A Lovász matrix for seven Pauli strings on three qubits

Each site has a spin ½ with Pauli matrices X, Y, Z, and a string is a product of these. Enclose the lowest eigenvalue E₀ of
  (a) H = 2X₂ − Z₂ − X₁X₂ + 2Y₁Z₃ + 2Z₂Z₃ − X₁Z₂X₃ − 2Z₁Z₂Z₃
  (b) H = 2X₂ + 2Z₂ − X₁X₂ − Y₁Z₃ + 2Z₂Z₃ + X₁Z₂X₃ − 2Z₁Z₂Z₃

Bounds are rounded outwards (lower ones down, upper ones up). Percentages come from the rounded numbers as printed.

(a) These terms anticommute:
  X₂ with Z₂, Z₂Z₃, X₁Z₂X₃, Z₁Z₂Z₃
  Z₂ with X₁X₂
  X₁X₂ with Y₁Z₃, Z₂Z₃, X₁Z₂X₃
  Y₁Z₃ with Z₁Z₂Z₃
  Z₂Z₃ with X₁Z₂X₃
On any set of mutually anticommuting strings P, Σ⟨P⟩² ≤ 1, because the operator Σ⟨P⟩P has the mean Σ⟨P⟩² and squares to that same number. These inequalities can be added with weights. The weighted sets
  1 × {Z₂, X₁X₂}
  2 × {X₂, Z₂Z₃, X₁Z₂X₃}
  2 × {Y₁Z₃, Z₁Z₂Z₃}
add up to 2⟨X₂⟩² + ⟨Z₂⟩² + ⟨X₁X₂⟩² + 2⟨Y₁Z₃⟩² + 2⟨Z₂Z₃⟩² + 2⟨X₁Z₂X₃⟩² + 2⟨Z₁Z₂Z₃⟩² ≤ 5. By Cauchy–Schwarz, with each squared coupling divided by its coefficient in that sum,
  ⟨H⟩² ≤ 5·(4/2 + 1 + 1 + 4/2 + 4/2 + 1/2 + 4/2) = 105/2,
so E₀ ≥ −√210/2 ≥ −7.2457.

The strings X₂, Z₂, X₁X₂, Y₁Z₃, Z₁Z₂Z₃ form an odd cycle in which only neighbours anticommute, so such sets need not be optimal. Write H = Σ hₖPₖ, in the order of H's terms. For a real symmetric N ⪰ 0, the operator Σ NₖₗPₖPₗ is a sum of squares, and the entries of anticommuting pairs drop out of it. With Nₖₗ = −3hₖhₗ for commuting pairs, take N =
  [12, −3, 6, −12, 6, −3, 4]
  [−3, 15, 1, 6, 6, −3, −6]
  [6, 1, 8, −2, −2, 1, −6]
  [−12, 6, −2, 18, −12, 6, −13]
  [6, 6, −2, −12, 19, −9, 12]
  [−3, −3, 1, 6, −9, 5, −6]
  [4, −6, −6, −13, 12, −6, 17]
It is positive semidefinite, since
  xᵀNx = (1/5)(−3x₁ − 3x₂ + x₃ + 6x₄ − 9x₅ + 5x₆ − 6x₇)² + (1/70)(3x₁ + 3x₂ − x₃ − 6x₄ + 14x₅ + 6x₇)² + (1/455)(x₁ − 69x₂ − 33x₃ − 37x₄ + 65x₇)² + (1/44070)(−621x₁ + 339x₂ − 437x₃ + 552x₄)² + (1/4633)(−32x₁ − 56x₃ + 41x₄)² + (1/1845)(45x₁ + 7x₃)² + (16/45)x₃².
All cross terms cancel in 3H² + Σ NₖₗPₖPₗ = 3·19 + 94. So H² ≤ 151/3 and E₀ ≥ −7.0946.

For an upper bound, take the state (unnormalized, with Z = 1 on ↑):
  2|↑↑↑⟩ + (−1 − 3i)|↑↑↓⟩ + (1 + i)|↑↓↓⟩ − i|↓↑↑⟩ + 7|↓↑↓⟩ − |↓↓↓⟩ on sites 1, 2 and 3, with ⟨X₂⟩ = −22/67, ⟨Z₂⟩ = 61/67, ⟨X₁X₂⟩ = 16/67, ⟨Y₁Z₃⟩ = −48/67, ⟨Z₂Z₃⟩ = −51/67, ⟨X₁Z₂X₃⟩ = 34/67, ⟨Z₁Z₂Z₃⟩ = 43/67
This gives ⟨H⟩ = 2·(−22/67) − 61/67 − 16/67 + 2·(−48/67) + 2·(−51/67) − 34/67 − 2·(43/67) = −439/67 ≤ −6.5522.

Hence −7.0946 ≤ E₀ ≤ −6.5522, a gap of 8.3% of the trial energy's depth below the spectrum's mean (at 0). Numerically (uncertified) E₀ ≈ −6.6510, so the lower bound has 82% of the slack.

(b) The weighted sets
  1 × {X₂, Z₂}
  4 × {Z₂, X₁X₂}
  6 × {X₂, Z₂Z₃, X₁Z₂X₃}
  1 × {X₂, Z₁Z₂Z₃}
  4 × {Y₁Z₃, Z₁Z₂Z₃}
add up to 8⟨X₂⟩² + 5⟨Z₂⟩² + 4⟨X₁X₂⟩² + 4⟨Y₁Z₃⟩² + 6⟨Z₂Z₃⟩² + 6⟨X₁Z₂X₃⟩² + 5⟨Z₁Z₂Z₃⟩² ≤ 16. By Cauchy–Schwarz,
  ⟨H⟩² ≤ 16·(4/8 + 4/5 + 1/4 + 1/4 + 4/6 + 1/6 + 4/5) = 824/15,
so E₀ ≥ −7.4118.

With Nₖₗ = −3hₖhₗ for commuting pairs, take N =
  [8, 2, 6, 6, 1, 1, 1]
  [2, 26, −2, 6, −12, −6, 12]
  [6, −2, 7, 2, −2, −1, −6]
  [6, 6, 2, 9, 6, 3, 11]
  [1, −12, −2, 6, 22, 11, 12]
  [1, −6, −1, 3, 11, 6, 6]
  [1, 12, −6, 11, 12, 6, 25]
It is positive semidefinite, since
  xᵀNx = (1/6)(x₁ − 6x₂ − x₃ + 3x₄ + 11x₅ + 6x₆ + 6x₇)² + (1/19)(18x₂ − 5x₃ + 8x₄ + x₅ + 19x₇)² + (1/282)(47x₁ + 18x₂ + 37x₃ + 33x₄ − 5x₅)² + (1/215213)(−612x₂ + 246x₃ + 241x₄ + 593x₅)² + (2/1687)(7x₂ + 9x₃ + 7x₅)² + (2/7)x₃².
All cross terms cancel in 3H² + Σ NₖₗPₖPₗ = 3·19 + 103. So H² ≤ 160/3 and E₀ ≥ −4√30/3 ≥ −7.3030.

For an upper bound, take the state:
  |↑↑↑⟩ + (−1 − i)|↑↓↑⟩ + |↑↓↓⟩ − |↓↑↑⟩ + 6|↓↓↑⟩ on sites 1, 2 and 3, with ⟨X₂⟩ = −14/41, ⟨Z₂⟩ = −37/41, ⟨X₁X₂⟩ = 14/41, ⟨Y₁Z₃⟩ = 12/41, ⟨Z₂Z₃⟩ = −35/41, ⟨X₁Z₂X₃⟩ = −12/41, ⟨Z₁Z₂Z₃⟩ = 35/41
This gives ⟨H⟩ = 2·(−14/41) + 2·(−37/41) − 14/41 − 12/41 + 2·(−35/41) − 12/41 − 2·(35/41) = −280/41 ≤ −6.8292.

Hence −7.3030 ≤ E₀ ≤ −6.8292, a gap of 6.9% of the trial energy's depth below the spectrum's mean (at 0). Numerically E₀ ≈ −6.9365, so the lower bound has 77% of the slack.